Free energy of a sixteen-vertex model on the square lattice

Each edge of the infinite square lattice is empty (0) or carries a bond (1). A vertex has Boltzmann weight 1 with no bond, two bonds in line or two bonds at a right angle; 2 with one bond; 3 with three bonds or four bonds. Bound κ = lim Z^(1/N), where Z sums these weights on a rectangle of N vertices, with the outgoing edges free. The free energy per vertex is −kT ln κ.

Bounds are rounded outwards (lower ones down, upper ones up). Gaps and percentages come from the printed numbers.

Let λₙ and μₙ be the growth factors of Z per row on an open strip and on a cylinder, with rows of n vertices. Building Z column by column instead uses a matrix S that is symmetric, because the weights are mirror symmetric. Rayleigh's principle for S, with half of a strip as trial vector, gives κ^(n−m) ≥ λₙ/λₘ for even m < n, and tr Sⁿ gives κⁿ ≤ μₙ for even n (Calkin–Wilf).

Each growth factor is the top eigenvalue of a transfer matrix T, in which a row stands for the n edges that lead to the next. Rows equivalent under spatial symmetry form one class. Entry (i, j) sums the weights of all rows of class j that can follow one of class i.

With no vertices a row is one free edge, so λ₀ = 2.
Strip of 1, on 0, 1: T = [6 7; 7 10], so λ₁ = 8 + √53 ≈ 15.280.
Strip of 2, on 00, 01, 11: T = [18 42 25; 21 55 36; 25 72 52] has the characteristic factor x³ − 125x² + 687x − 185, so λ₂ ≈ 119.25.
Cylinder of 2, joined both ways round, on 00, 01, 11: T = [10 18 15; 9 31 17; 15 34 28] has the characteristic factor x³ − 69x² + 493x − 569, so μ₂ ≈ 61.081.
Strip of 3, on 000, 001, 010, 011, 101, 111: T = [54 126 63 150 73 90; 63 163 75 198 104 130; 63 150 90 216 90 129; 75 198 108 285 130 186; 73 208 90 260 148 188; 90 260 129 372 188 268] maps (9, 12, 12, 16, 16, 22) to (8302, 11115, 11181, 15079, 14897, 20334), so 8302/9 ≤ λ₃ ≤ 15079/16. Numerically, λ₃ ≈ 931.44.
Cylinder of 3, on 000, 001, 011, 111: T = [26 99 105 50; 33 114 160 65; 35 160 206 98; 50 195 294 136] maps (6, 8, 11, 15) to (2853, 3845, 5226, 7134), so 5226/11 ≤ μ₃ ≤ 3845/8. Numerically, μ₃ ≈ 476.56.
Strip of 4, on 0000, 0001, 0010, 0011, 0101, 0110, 0111, 1001, 1011, 1111: T = [162 378 378 450 438 225 540 221 520 325; 189 491 444 584 572 270 715 316 744 470; 189 444 495 594 582 324 777 260 700 465; 225 584 594 793 765 387 1023 374 1012 670; 219 572 582 765 769 390 1029 370 1004 672; 225 540 648 774 780 468 1116 325 930 666; 270 715 777 1023 1029 558 1470 470 1342 960; 221 632 520 748 740 325 940 452 1064 680; 260 744 700 1012 1004 465 1342 532 1452 968; 325 940 930 1340 1344 666 1920 680 1936 1384] maps (6, 8, 8, 11, 11, 11, 15, 11, 15, 20) to (44094, 59061, 59461, 80208, 79715, 80681, 108816, 79117, 107525, 146760), so 107525/15 ≤ λ₄ ≤ 59461/8. Numerically, λ₄ ≈ 7275.4.
Cylinder of 4, on 0000, 0001, 0011, 0101, 0111, 1111: T = [82 372 460 222 520 175; 93 477 582 283 758 240; 115 582 797 390 1028 350; 111 566 780 395 1036 349; 130 758 1028 518 1449 494; 175 960 1400 698 1976 712] maps (6, 8, 11, 11, 15, 20) to (22270, 30059, 40823, 40639, 55465, 75688), so 40639/11 ≤ μ₄ ≤ 75688/20. Numerically, μ₄ ≈ 3722.2.

Each eigenvalue lies between a Rayleigh quotient and the largest ratio (Tv)ᵢ/vᵢ of a positive vector (Collatz–Wielandt), and what follows uses those enclosures unrounded, or the exact values. The table takes the best m, and gives the least gap so far in ln κ over the estimated entropy, Δ ≈ 1.24 per vertex.
n | m | κ ≥ | κ ≤ | gap/Δ | time
1 | 0 | 7.6400 | – | – | <0.01 s
2 | 0 | 7.7217 | 7.8155 | 0.97% | <0.01 s
3 | 2 | 7.8106 | – | 0.051% | <0.01 s
4 | 2 | 7.81077 | 7.81091 | 0.0014% | <0.01 s
5 | 4 | 7.8108977 | – | 0.00013% | <0.01 s
6 | 4 | 7.8108979188 | 7.8108980817 | 1.7×10⁻⁶% | <0.01 s
7 | 6 | 7.8108980792 | – | 2.6×10⁻⁸% | <0.01 s

In ln κ, the row n = 4 lies 0.0013% of Δ below the best lower bound and 0.00012% above the best upper one, whereas the naive λ₄^(1/4) = 9.236 lies 14% above the upper.

Altogether 7.8108980792 ≤ κ ≤ 7.8108980817, so 2.05551994817 ≤ ln κ ≤ 2.05551994850. Averaging each vertex weight independently, like Pauling, gives κ ≈ 4 × 30/16 = 7.5000, whose logarithm lies 3.3% of Δ below the lower bound.